The curvature of the energy in N for atoms coupled to cavities on an open chain of three sites

The bonds ⟨ij⟩ are 1–2, 2–3. N bosonic excitations hop by −Σ t(bᵢ†bⱼ + bⱼ†bᵢ). On sites 1 and 3 a two-level atom holds at most one, at energy δ, and elsewhere a cavity holds any number, at energy 0. With E(N) the lowest eigenvalue, is G = E(N + 1) + E(N − 1) − 2E(N) positive?
  (a) N = 3; t = 3; δ = 4
  (b) N = 3; t = 1; δ = 0

Bounds are rounded outwards (lower ones down, upper ones up). Percentages come from the rounded numbers as printed.

(a) Take N = 2. Use the symmetric wavefunction ψ of the N positions, labelled by the sites' occupations. A hop from a site with n bosons then carries a factor n. No off-diagonal element is positive, so by Perron–Frobenius some ground state is nonnegative and has every symmetry. Up to the site permutation (1 3), the amplitudes (with their weights) are ψ₁ on 110 (4), ψ₂ on 101 (2), ψ₃ on 020 (1). The weight w counts the configurations that share an amplitude, times N!/Π nᵢ!. H is symmetric for the squared norm Σ wψ², and ⟨H⟩ = Σ wψ(Hψ)/Σ wψ². On the amplitudes, H acts as
  (Hψ)₁ = 4ψ₁ − 3ψ₂ − 3ψ₃
  (Hψ)₂ = −6ψ₁ + 8ψ₂
  (Hψ)₃ = −12ψ₁
For any positive ψ, the lowest level is a weighted average of the entry-by-entry ratios Hψ/ψ, as the overlap of ψ with that nonnegative ground state shows. So the least ratio is a lower bound (Barta), while ⟨H⟩ is an upper bound. ψ = (15, 7, 37) gives Hψ = (−72, −34, −180), with ratios of about −4.8, −4.86, −4.86. The least gives E(2) ≥ −180/37 ≥ −4.8649, and ⟨H⟩ = (−4320 − 476 − 6660)/(900 + 98 + 1369) ≤ −4.8398.

Take N = 3. The amplitudes (with their weights) are ψ₁ on 120 (6), ψ₂ on 111 (6), ψ₃ on 030 (1). Now
  (Hψ)₁ = 4ψ₁ − 6ψ₂ − 3ψ₃
  (Hψ)₂ = −6ψ₁ + 8ψ₂
  (Hψ)₃ = −18ψ₁
ψ = (7, 3, 19) gives Hψ = (−47, −18, −126), with ratios of about −6.71, −6, −6.63. The least gives E(3) ≥ −47/7 ≥ −6.7143, and ⟨H⟩ = (−1974 − 324 − 2394)/(294 + 54 + 361) = −4692/709 ≤ −6.6177.

Take N = 4. The amplitudes (with their weights) are ψ₁ on 130 (8), ψ₂ on 121 (12), ψ₃ on 040 (1). Now
  (Hψ)₁ = 4ψ₁ − 9ψ₂ − 3ψ₃
  (Hψ)₂ = −6ψ₁ + 8ψ₂
  (Hψ)₃ = −24ψ₁
ψ = (13, 5, 38) gives Hψ = (−107, −38, −312), with ratios of about −8.23, −7.6, −8.21. The least gives E(4) ≥ −107/13 ≥ −8.2308, and ⟨H⟩ = (−11128 − 2280 − 11856)/(1352 + 300 + 1444) = −3158/387 ≤ −8.1602.

Hence G ≥ −8.2308 − 4.8649 − 2·(−6.6177) = 0.1397 and G ≤ −8.1602 − 4.8398 − 2·(−6.7143) = 0.4286, a range of 122% of the uncertified numerical value 0.237. So G > 0, and at any chemical potential μ strictly between −1.7528 and −1.6131, E − μN is lower at N = 3 than at 2 or 4.

(b) Take N = 2. Up to the site permutation (1 3), the amplitudes (with their weights) are ψ₁ on 110 (4), ψ₂ on 101 (2), ψ₃ on 020 (1). Now
  (Hψ)₁ = −ψ₂ − ψ₃
  (Hψ)₂ = −2ψ₁
  (Hψ)₃ = −4ψ₁
ψ = (11, 9, 18) gives Hψ = (−27, −22, −44), with ratios of about −2.45, −2.44, −2.44. The least gives E(2) ≥ −27/11 ≥ −2.4546, and ⟨H⟩ = (−1188 − 396 − 792)/(484 + 162 + 324) = −1188/485 ≤ −2.4494.

Take N = 3. The amplitudes (with their weights) are ψ₁ on 120 (6), ψ₂ on 111 (6), ψ₃ on 030 (1). Now
  (Hψ)₁ = −2ψ₂ − ψ₃
  (Hψ)₂ = −2ψ₁
  (Hψ)₃ = −6ψ₁
ψ = (19, 12, 36) gives Hψ = (−60, −38, −114), with ratios of about −3.16, −3.17, −3.17. The least gives E(3) ≥ −19/6 ≥ −3.1667, and ⟨H⟩ = (−6840 − 2736 − 4104)/(2166 + 864 + 1296) = −2280/721 ≤ −3.1622.

Take N = 4. The amplitudes (with their weights) are ψ₁ on 130 (8), ψ₂ on 121 (12), ψ₃ on 040 (1). Now
  (Hψ)₁ = −3ψ₂ − ψ₃
  (Hψ)₂ = −2ψ₁
  (Hψ)₃ = −8ψ₁
ψ = (15, 8, 32) gives Hψ = (−56, −30, −120), with ratios of about −3.73, −3.75, −3.75. The least gives E(4) ≥ −15/4 = −3.75, and ⟨H⟩ = (−6720 − 2880 − 3840)/(1800 + 768 + 1024) = −1680/449 ≤ −3.7416.

Hence G ≥ −3.75 − 2.4546 − 2·(−3.1622) = 0.1198 and G ≤ −3.7416 − 2.4494 − 2·(−3.1667) = 0.1424, a range of 17% of the numerical value 0.133. So G > 0, and at any chemical potential μ strictly between −0.7076 and −0.5878, E − μN is lower at N = 3 than at 2 or 4.